A moment hierarchy for Cr₉Fe as a ring of 10

Sites 1…9 are Cr³⁺ (s = 3/2); site 10 is Fe²⁺ (s = 2). H = Σ J Sᵢ·Sⱼ over 10 bonds (model values, cm⁻¹):
J = 12 on 1–2, 2–3, 3–4, 4–5, 5–6, 6–7, 7–8, 8–9
J = 6 on 1–10, 9–10
It has 1,310,720 states and 2 site symmetries. Enclose its ground-state energy E₀.

Bounds, including those in the coupled state's steps, are rounded outwards (lower ones down, upper ones up). Gaps and percentages come from the printed bounds.

Luttinger–Tisza. As a matrix, J + diag(μ) ⪰ 0 for μ = 19.6 on {1,9}, 24 on {2…8} and 9.5 on {10}. Then H + ½Σ μSᵢ² is a sum of squares, and E₀ ≥ −½Σ μ s(s+1) = −½(2×19.6×3.75 + 7×24×3.75 + 9.5×6) ≥ −417.00. With s² instead, unentangled states have ⟨H⟩ ≥ −252.10.

Or split H into solvable pieces and their symmetry images, and add up the minima. S(A) sums the spins on the sites A:
  6 S₁·S(2,10) ≥ −6×(3/2)×(7/2 + 1) = −40.5; likewise S₉·S(8,10)
  6 S₂·S(1,3) ≥ −6×(3/2)×(3 + 1) = −36; likewise S₈·S(7,9)
  6 S₃·S(2,4) ≥ −6×(3/2)×(3 + 1) = −36; likewise S₇·S(6,8)
  6 S₄·S(3,5) ≥ −6×(3/2)×(3 + 1) = −36; likewise S₆·S(5,7)
  6 S₅·S(4,6) ≥ −6×(3/2)×(3 + 1) = −36
Pairs in several pieces get their full J: 2×6 = 12 on 1–2, 2–3, 3–4, 4–5 (and pairs equivalent by symmetry). So E₀ ≥ −2×40.5 − 2×36 − 2×36 − 2×36 − 36 = −333. Luttinger–Tisza's optimum would make 6 S₁·S(2,10) ≈ −51, below its minimum.

From above, couple spins of sizes a and b to c (a ⊗ b → c), step by step. In a coupled state Sᵢ acts as gᵢS(A) (projection theorem), with g = 1 at first. Joining A to B adds the energy K times the product S(A)·S(B), where K = Σ J gᵢgⱼ over the bonds between them:
  Align S(2,10) to 7/2: g = 3/7 for s = 3/2 and 4/7 for s = 2.
  Align S(7,9) to 3: g = 1/2.
  S₁ with S(2,10), 3/2 ⊗ 7/2 → 2: product (6 − 3.75 − 15.75)/2 = −6.75, K = 12×(3/7) + 6×(4/7) = 60/7, energy −405/7; g scales by (3.75 − 6.75)/6 = −1/2 and 3/2.
  S(1,2,10) with S₄, 2 ⊗ 3/2 → 7/2: product (15.75 − 6 − 3.75)/2 = 3, K = 0, energy 0; g scales by (6 + 3)/15.75 = 4/7 and 3/7.
  S(1,2,4,10) with S₃, 7/2 ⊗ 3/2 → 2: product (6 − 15.75 − 3.75)/2 = −6.75, K = 12×(18/49) + 12×(3/7) = 468/49, energy −3159/49; g scales by (15.75 − 6.75)/6 = 3/2 and −1/2.
  S(1,2,3,4,10) with S₆, 2 ⊗ 3/2 → 7/2: product (15.75 − 6 − 3.75)/2 = 3, K = 0, energy 0; g scales by (6 + 3)/15.75 = 4/7 and 3/7.
  S(1,2,3,4,6,10) with S₅, 7/2 ⊗ 3/2 → 2: product (6 − 15.75 − 3.75)/2 = −6.75, K = 12×(18/49) + 12×(3/7) = 468/49, energy −3159/49; g scales by (15.75 − 6.75)/6 = 3/2 and −1/2.
  S(1…6,10) with S₈, 2 ⊗ 3/2 → 7/2: product (15.75 − 6 − 3.75)/2 = 3, K = 0, energy 0; g scales by (6 + 3)/15.75 = 4/7 and 3/7.
  S(1…6,8,10) with S(7,9), 7/2 ⊗ 3 → 1/2: product (0.75 − 15.75 − 12)/2 = −13.5, K = 12×(18/49)×(1/2) + 2×12×(3/7)×(1/2) + 6×(864/2401)×(1/2) > 8.42648, energy < −113.757.
So E₀ ≤ −405/7 − 2×3159/49 − 113.757 < −300.55, with S = 1/2.

Matrix-product states of spin 1/2 keeping 10, 30 and 100 multiplets (1 s) certify E₀ ≤ −316.73, −316.83 and −316.83. From below, minimize ⟨H⟩ over moments that obey ⟨O†O⟩ ≥ 0 for O in a growing span of operators, and two commutator conditions that any ground state meets. Quadratics are Sᵢ·Sⱼ, Sᵢ×Sⱼ and the symmetric traceless tensors SᵢᵃSⱼᵇ (also with i = j). Gaps are relative to the best trial energy, −316.83:
  the identity and the 10 spins, which is Luttinger–Tisza with the best μ (25 moments, <0.1 s): E₀ ≥ −416.93, gap 32%
  + quadratics on the 10 bonds (153 moments, <0.1 s): E₀ ≥ −322.65, gap 1.8%
  + quadratics on 20 pairs within distance 2 (337 moments, 0.2 s): E₀ ≥ −321.07, gap 1.3%
  + quadratics on all 45 pairs (560 moments, 1 s): E₀ ≥ −319.14, gap 0.73%
  + ⟨[H, Sᵢ·Sⱼ×Sₖ]⟩ = 0 (560 moments, 1 s): E₀ ≥ −318.95, gap 0.67%
  + ⟨[O†, [H, O]]⟩ ≥ 0 (560 moments, 4 s): E₀ ≥ −318.51, gap 0.53%
  + Sᵢ(Sⱼ·Sₖ) and Sᵢ·Sⱼ×Sₖ on connected sites (1122 moments, 5 s): E₀ ≥ −317.28, gap 0.14%
So −31.728 ≤ E₀/10 ≤ −31.683. Entanglement gains at least −252.1 + 316.83 = 64.73 cm⁻¹, and the enclosure's width, 0.45, is 0.70% of that.

The quadratics gain 97.79 in reaching −319.14. That bound falls to −324.35 (5% of the gain lost) without Sᵢ·Sⱼ, falls to −370.09 (52% of the gain lost) without Sᵢ×Sⱼ and falls to −319.26 (under 1% of the gain lost) without the tensors.

Uncertified mean ⟨Sᵢ·Sⱼ⟩ in the last relaxation (trial state in brackets), for 19 of the 45 pairs:
  distance 1: −2.91 (−2.91) on 2 pairs like 1–2, −3.57 (−3.57) on 2 pairs like 1–10, −2.83 (−2.83) on 2 pairs like 2–3, −2.85 (−2.84) on 2 pairs like 3–4, −2.85 (−2.84) on 2 pairs like 4–5
  distance 2: 1.98 (1.99) on 2 pairs like 1–3, 1.83 (1.83) on 1–9
  distance 3: −1.75 (−1.77) on 2 pairs like 1–4
  distance 4: 1.57 (1.60) on 2 pairs like 1–5
  distance 5: −1.52 (−1.55) on 2 pairs like 1–6
The pieces' gap of 5.1% arises as the trial state's unrounded correlations give 6 S₁·S(2,10) ≈ −38.9 against −40.5, 6 S₂·S(1,3) ≈ −34.4 against −36, 6 S₃·S(2,4) ≈ −34.0 against −36, 6 S₄·S(3,5) ≈ −34.1 against −36 and 6 S₅·S(4,6) ≈ −34.1 against −36.

With ⟨H⟩ at most the trial energy, quadratics and commutators certify that in any ground state ⟨Sᵢ·Sⱼ⟩, averaged over the 2 pairs like 1–10, is in [−3.72, −3.35], below the unentangled limit −3. Likewise S(S+1) ≤ 1.7, so the total spin is 1/2. As no loop is frustrated, Lieb–Mattis agrees.